³⁰Mg in Elliott's model with Majorana exchange and spin–orbit coupling: Casimir bounds

³⁰Mg is modelled as four protons and ten neutrons in the sd shell, a finite basis of six oscillator orbitals, outside ¹⁶O. In MeV,
H = −0.05 Q·Q − 0.5 M − Σl·s,
where Q = Σ √(16π/5) r²Y₂ is Elliott's quadrupole operator within the shell (oscillator length 1), M sums the exchange of positions over all pairs, and Σl·s is the spin–orbit coupling. Bound the ground-state energy E.

Bounds are rounded outwards (lower ones down, upper ones up). Gaps come from the printed numbers.

E is at least the sum of the terms' separate minima, which group theory bounds. Q·Q = 4C − 3L(L + 1) ≤ 4C, with the SU(3) Casimir C = λ² + μ² + λμ + 3λ + 3μ. The orbital symmetry is a Young diagram of 14 boxes, with at most four columns (for the four spin–isospin states), the first two holding at least 10. Its greatest C comes from giving its rows to orbitals (n_z, n_x, n_y) in an extreme order, with λ = Σ(n_z − n_x) and μ = Σ(n_x − n_y). For [4 4 2 2 2],
4·(2,0,0) + 4·(1,1,0) + 2·(1,0,1) + 2·(0,2,0) + 2·(0,1,1) = (14, 10, 4), so (λ, μ) = (4, 6) and C = 106.
M is fixed by the diagram, as pairs in a row minus pairs in a column: 15 − 22 = −7.
The best eight of the ten diagrams are:
diagram | quanta | (λ, μ) | C | M | −0.2 C − 0.5 M
[4 4 2 2 2] | (14, 10, 4) | (4, 6) | 106 | −7 | −17.7
[4 3 3 2 2] | 4·(2,0,0) + 3·(1,1,0) + 3·(0,2,0) + 2·(1,0,1) + 2·(0,1,1) = (13, 11, 4) | (2, 7) | 94 | −9 | −14.3
[4 4 2 2 1 1] | 4·(2,0,0) + 4·(1,1,0) + 2·(1,0,1) + 2·(0,2,0) + (0,1,1) + (0,0,2) = (14, 9, 5) | (5, 4) | 88 | −9 | −13.1
[4 3 3 2 1 1] | 4·(2,0,0) + 3·(1,1,0) + 3·(1,0,1) + 2·(0,2,0) + (0,1,1) + (0,0,2) = (14, 8, 6) | (6, 2) | 76 | −11 | −9.7
[3 3 3 3 2] | 3·(2,0,0) + 3·(1,1,0) + 3·(1,0,1) + 3·(0,2,0) + 2·(0,1,1) = (12, 11, 5) | (1, 6) | 64 | −13 | −6.3
[4 3 2 2 2 1] | 4·(2,0,0) + 3·(1,1,0) + 2·(1,0,1) + 2·(0,2,0) + 2·(0,1,1) + (0,0,2) = (13, 9, 6) | (4, 3) | 58 | −14 | −4.6
[3 3 3 3 1 1] | 3·(2,0,0) + 3·(1,1,0) + 3·(1,0,1) + 3·(0,2,0) + (0,1,1) + (0,0,2) = (12, 10, 6) | (2, 4) | 46 | −15 | −1.7
[3 3 3 2 2 1] | 3·(2,0,0) + 3·(1,1,0) + 3·(0,2,0) + 2·(1,0,1) + 2·(0,1,1) + (0,0,2) = (11, 11, 6) | (0, 5) | 40 | −17 | 0.5

Next, l·s is 1 in d5/2, 0 in s1/2 and −3/2 in d3/2. Filling in that order with protons and with neutrons, Σl·s ≤ [4·1] + [6·1 + 2·0 + 2·(−3/2)] = 7. Together, E ≥ −17.7 − 1·7 = −24.7 MeV.

The density-matrix conditions DQG (⟨O†O⟩ ≥ 0 for O quadratic in the nucleon operators) and T1, T2 (⟨O†O + OO†⟩ ≥ 0 for cubic O), averaged over isospin with ⟨T²⟩ ≥ 12, treat the terms together. The caps Q·Q ≤ 424, M ≤ −7 and Σl·s ≤ 7 can be added to them. Gaps to the best upper bound are shares of the quadrupole energy's cap, 21.2 MeV, and the relaxations' means are uncertified.
method | bound | gap | ⟨Q·Q⟩ | ⟨M⟩ | ⟨Σl·s⟩ | time
separate minima | ≥ −24.70 | 27% | – | – | – | –
DQG | ≥ −34.36 | 73% | 709.22 | −2.54 | 0.17 | 90 ms
DQG, caps | ≥ −23.54 | 22% | 424.00 | −7.00 | 5.84 | 80 ms
DQG, T1, T2 | ≥ −23.40 | 21% | 479.78 | −5.87 | 2.34 | 0.8 s
DQG, T1, T2, caps | ≥ −22.23 | 16% | 424.00 | −7.00 | 4.52 | 0.7 s
Hartree–Fock | ≤ −15.94 | – | 349.34 | −7.56 | 2.26 | 0.1 s
diagonalization | ≤ −18.89 | – | 403.91 | −7.46 | 2.43 | 0.4 s

The DQG optimum exceeds Q·Q's cap by 285.22 and M's cap by 4.46. Adding one cap alone raises its bound to −24.29 for Q·Q and −30.36 for M, and the other changes nothing to these digits. With T1 and T2, the optimum exceeds Q·Q's cap by 55.78 and M's cap by 1.13. Bounding only the mean of T² admits states of lower isospin, for which these caps needn't hold. In the best trial state, the terms fall short of their caps by 0.05·(424 − 403.91) ≈ 1.00 MeV (Q·Q), 0.5·(−7 − (−7.46)) ≈ 0.23 MeV (M) and 1·(7 − 2.43) ≈ 4.57 MeV (Σl·s). In all, −22.23 ≤ E ≤ −18.89 MeV, with the lower bound from the row for DQG, T1, T2 and caps, whose own certificate isn't printed. Since no other term can pass its cap, the ground state has ⟨Q·Q⟩ ≥ (18.89 − 0.5·(−7) − 1·7)/0.05 ≥ 307.